Temple and Schur bounds for Ni₄ as a butterfly

All 4 sites are Ni²⁺ (s = 1). H = Σ J Sᵢ·Sⱼ over 5 bonds (model values, cm⁻¹):
J = 12 on 1–2
J = 10 on 1–3
J = 8 on 1–4, 2–3
J = 7 on 2–4
Bound E(S), the lowest energy of total spin S, and find the ground state's spin.

Bounds are rounded outwards (lower ones down, upper ones up), and the squared elements w and the terms of Schur's sum are rounded up. Errors and differences come from the printed numbers.

With S(…) summing spins, H is H₀ = 12 S₁·S₂ + 8 S(1,2)·S(3,4) plus V = 2 S₁·S₃ − S₂·S₄. If S(1,2) and S(3,4) have spins a and b, H₀ has Kambe's levels ε = 2 a(a+1) − 4 b(b+1) + 4 S(S+1) − 24. Piece by piece,
  2 S₁·S₃ ≥ −2×1×(1 + 1) = −4
  −S₂·S₄ ≥ −1×1 = −1
So V ≥ −4 − 1 = −5.

By Weyl, a sector's nth level is at least its nth ε − 5; ρ is this bound for n = 2. Its first Kambe state has ⟨H⟩ = η ≥ E, where each bond of V adds J × projection factors × the dot product of the groups it joins. V's squared elements w to other states follow from 6j symbols, and only nonzero ones are listed. Temple gives E ≥ η − Σw/(ρ − η) if η < ρ. The Schur complement gives E ≥ L if L < ρ and Σ w/(ε − 5 − L) ≤ η − L.

S = 0, 3 multiplets: (a, b) = (2, 2) at ε = −36, (1, 1) at −28, (0, 0) at −24.
  η = −36 + 2×(1/2)×(1/2)×(−6) − 1×(1/2)×(1/2)×(−6) = −37.5, and ρ = −33.
  To (1, 1) at −28: w = (2 − 1)²×5/12 < 0.4167
  Temple: E ≥ −37.5 − 0.4167/4.5 ≥ −37.5926.
  Schur: L = −37.5908 works, as 0.4167/4.5908 ≤ 0.09077 ≤ 0.0908.

S = 1, 6 multiplets: (a, b) = (1, 2) at ε = −36, (2, 2) at −28, (0, 1) at −24, (1, 1) at −20, …
  η = −36 + 2×(1/2)×(1/2)×(−3) − 1×(1/2)×(1/2)×(−3) = −36.75, and ρ = −33.
  To (2, 2) at −28: w = (2 + 1)²×3/16 = 1.6875
  To (0, 1) at −24: w = (2 − 1)²×5/9 < 0.55556
  To (1, 1) at −20: w = (2 + 1)²×5/48 = 0.9375
  To (2, 1) at −12: w = (2 − 1)²×1/144 < 0.0069445
  Temple: E ≥ −36.75 − 3.1875045/3.75 ≥ −37.6001.
  Schur: L = −37.2873 works, as 1.6875/4.2873 + 0.55556/8.2873 + 0.9375/12.2873 + 0.0069445/20.2873 ≤ 0.393605 + 0.067038 + 0.076299 + 0.000343 = 0.537285 ≤ 0.5373.

Diagonalization certifies −37.54657 ≤ E(0) ≤ −37.54656. Errors from that upper end, relative to η − E ≈ −37.5 + 37.54656 = 0.04656, with Schur and Ritz keeping the lowest Kambe states exactly:
  Weyl: ≥ −41 (7417%)
  Temple: ≥ −37.5926 (98.9%)
  1 state: ≥ −37.5908 (95.0%), ≤ −37.5 (100%)
  2 states: ≥ −37.54687 (0.67%), ≤ −37.54606 (1.1%)
Second-order perturbation theory, −37.5 − 0.4167/8 ≈ −37.5521, is too low by 12% of η − E.

For other spins Weyl gives E(2) ≥ −29 from (0, 2), E(3) ≥ −1 from (1, 2), E(4) ≥ 39 from (2, 2). So S = 0 is lowest, by between −37.2873 + 37.54656 = 0.25926 and −36.75 + 37.54657 = 0.79657 cm⁻¹.